Confining the equilibrium size of ¹Ag in two electrons on four charges 2/3 (R × 3R/2 rectangle)

Two electrons move in the continuum around fixed point charges: X(1), X(2), X(3) and X(4) go round a rectangle, whose side X(1)–X(2) is R and whose side X(2)–X(3) is 3R/2. In atomic units Ĥ = h₁ + h₂ + 1/r₁₂ + C/R, with h = −∇²/2 − (2/3)/r_X(1) − (2/3)/r_X(2) − (2/3)/r_X(3) − (2/3)/r_X(4). Here C/R is the centres' exact repulsion, so C is 2·(4/9)/1 + 2·(4/9)/1.5 + 2·(4/9)/1.8028 ≈ 1.975. The point group is D2h, with X(1) at (−0.75, −0.50, 0)R, X(2) at (−0.75, 0.50, 0)R, X(3) at (0.75, 0.50, 0)R and X(4) at (0.75, −0.50, 0)R. E(R) is the lowest level in ¹Ag (totally symmetric). Where is its minimum, with the shape held fixed?

Bounds are rounded outwards (lower ones down, upper ones up), C is rounded down in the bound for small R, and each chord's constant term comes from its rounded slope. Gaps and percentages come from the printed numbers, and the gaps are rounded up.

At each size, h is replaced by certified lower bounds on its levels, and 1/r₁₂ by the smaller (Q r₁₂ Q)⁻¹ on a set Q of orbital pairs. That is Bazley's lower bound on E, and it also gives a ρ below the next level. A normalized ψ of K correlated Gaussians gives the upper bound λ, with residual r = (Ĥ − λ)ψ. For a shift c that makes Ĥ + c positive, (Ĥ − E)(Ĥ − ρ)/(Ĥ + c) ≥ 0. This weighted form of Temple's inequality puts E within the gap μ(ρ + c)/(ρ − λ) of λ, for a certified μ ≥ ⟨r|(Ĥ + c)⁻¹|r⟩, rounded up far enough to cover the rounding of λ. An uncertified scan with a small basis locates the well and guides the choice of sizes. At R = 1.53, where ρ = −0.306 and c = 2.22:

K | λ | weighted gap
8 | −0.7871 | 0.00428·1.914/0.4811 ≤ 0.0171
16 | −0.78869 | 0.000803·1.914/0.48269 ≤ 0.00319
32 | −0.788939 | 0.000120·1.914/0.482939 ≤ 0.000476
64 | −0.7889775 | 1.17×10⁻⁵·1.914/0.4829775 ≤ 0.0000464
128 | −0.78898113 | 1.41×10⁻⁶·1.914/0.48298113 ≤ 0.00000559
256 | −0.788981552 | 1.83×10⁻⁷·1.914/0.482981552 ≤ 0.000000726

The well's lowest upper bound is U = −0.788981552, at R = 1.53. Other sizes, each with its own c, can do with fewer Gaussians where they lie well above that:

R | Bazley | ρ | K | λ | weighted gap | best lower bound L | seconds
0.8 | −0.5707 | 0.280 | 8 | −0.5403 | 0.00315·3.512/0.8203 ≤ 0.0135 | −0.5538 | 4.4
1.33 | −0.7973 | −0.197 | 32 | −0.781078 | 0.000110·2.419/0.584078 ≤ 0.000456 | −0.781534 | 7.8
1.48 | −0.8028 | −0.293 | 128 | −0.78861074 | 1.40×10⁻⁶·1.963/0.49561074 ≤ 0.00000555 | −0.78861629 | 36
1.515 | −0.8025 | −0.302 | 256 | −0.788959797 | 2.11×10⁻⁷·1.925/0.486959797 ≤ 0.000000835 | −0.788960632 | 110
1.523 | −0.8022 | −0.303 | 256 | −0.788980461 | 2.18×10⁻⁷·1.911/0.485980461 ≤ 0.000000858 | −0.788981319 | 140
1.53 | −0.8024 | −0.306 | 256 | −0.788981552 | 1.83×10⁻⁷·1.914/0.482981552 ≤ 0.000000726 | −0.788982278 | 130
1.5315 | −0.8022 | −0.306 | 256 | −0.788979758 | 1.78×10⁻⁷·1.915/0.482979758 ≤ 0.000000706 | −0.788980464 | 120
1.542 | −0.8021 | −0.308 | 256 | −0.788947582 | 2.49×10⁻⁷·1.902/0.480947582 ≤ 0.000000985 | −0.788948567 | 100
1.59 | −0.8010 | −0.320 | 64 | −0.7883881 | 1.31×10⁻⁵·1.849/0.4683881 ≤ 0.0000518 | −0.7884399 | 13
1.8 | −0.7902 | −0.355 | 32 | −0.780047 | 0.000129·1.699/0.425047 ≤ 0.000516 | −0.780563 | 8.6
2.8 | −0.7066 | −0.464 | 8 | −0.7013 | 0.00504·1.301/0.2373 ≤ 0.0277 | −0.7066 | 6.5
6 | −0.5511 | −0.463 | 8 | −0.5491 | 0.00247·1.298/0.0861 ≤ 0.0373 | −0.5511 | 6.0
13 | −0.4821 | −0.475 | 8 | −0.4779 | 0.000332·1.464/0.0029 ≤ 0.1677 | −0.4821 | 12

Scaling lengths by R turns R²Ĥ into a kinetic energy plus R times a fixed potential, so R²E is concave and lies above its chords. Between sizes a and b, R²(E − U) is therefore at least its own chord less |U|(R − a)(b − R). Give each size with L > U the reach w = R√((L − U)/|U|), rounded down. By Cauchy–Schwarz, E stays above U between two sizes whose reaches add up to more than the step between them:

R | L − U | w | w + next w, against the step
0.8 | 0.235181552 | 0.436 | 0.565 > 0.53
1.33 | 0.007447552 | 0.129 | 0.1608 > 0.15
1.48 | 0.000365262 | 0.0318 | 0.0396 > 0.035
1.515 | 0.000020920 | 0.0078 | 0.008627 > 0.008
1.523 | 0.000000233 | 0.000827 | —
1.53 | −0.000000726 | no reach | —
1.5315 | 0.000001088 | 0.00179 | 0.01176 > 0.0105
1.542 | 0.000032985 | 0.00997 | 0.05157 > 0.048
1.59 | 0.000541652 | 0.0416 | 0.2266 > 0.21
1.8 | 0.008418552 | 0.185 | 1.089 > 1
2.8 | 0.082381552 | 0.904 | 4.194 > 3.2
6 | 0.237881552 | 3.29 | 11.39 > 7
13 | 0.306881552 | 8.1 | —

For small R, uniting the centres and dropping the electrons' repulsion (1s², charge 8/3) gives E ≥ −64/9 + 1.9745/R, which is at least −0.53 up to R = 0.3. Its reach there is 0.171, and 0.607 > 0.5 joins it to R = 0.8. For large R, the lowest level of h is above −0.3372 at R = 13 and never falls on stretching (Lieb and Simon), so from there on E ≥ −0.6744 > U. Over all R, then, E is lowest between R = 1.523 and 1.5315 (±0.28%). The chords there, rounded down to R²E ≥ 1.838964812 − 2.409080671R and 1.844399512 − 2.412632763R, keep E above −0.78898597 and −0.78898228, so that minimum is in [−0.78898597, −0.788981552]. The minimum is between 0.344537107 and 0.34454153 below separated centres with one 1s electron on a charge 2/3 and one 1s electron on another charge 2/3 (−2/9 − 2/9 = −4/9), a depth known to ±0.00064%. Other ways of breaking up, or of changing shape, may lie lower. Bazley's bounds alone first exceed U at R = 0.8 and 2.8, going outwards.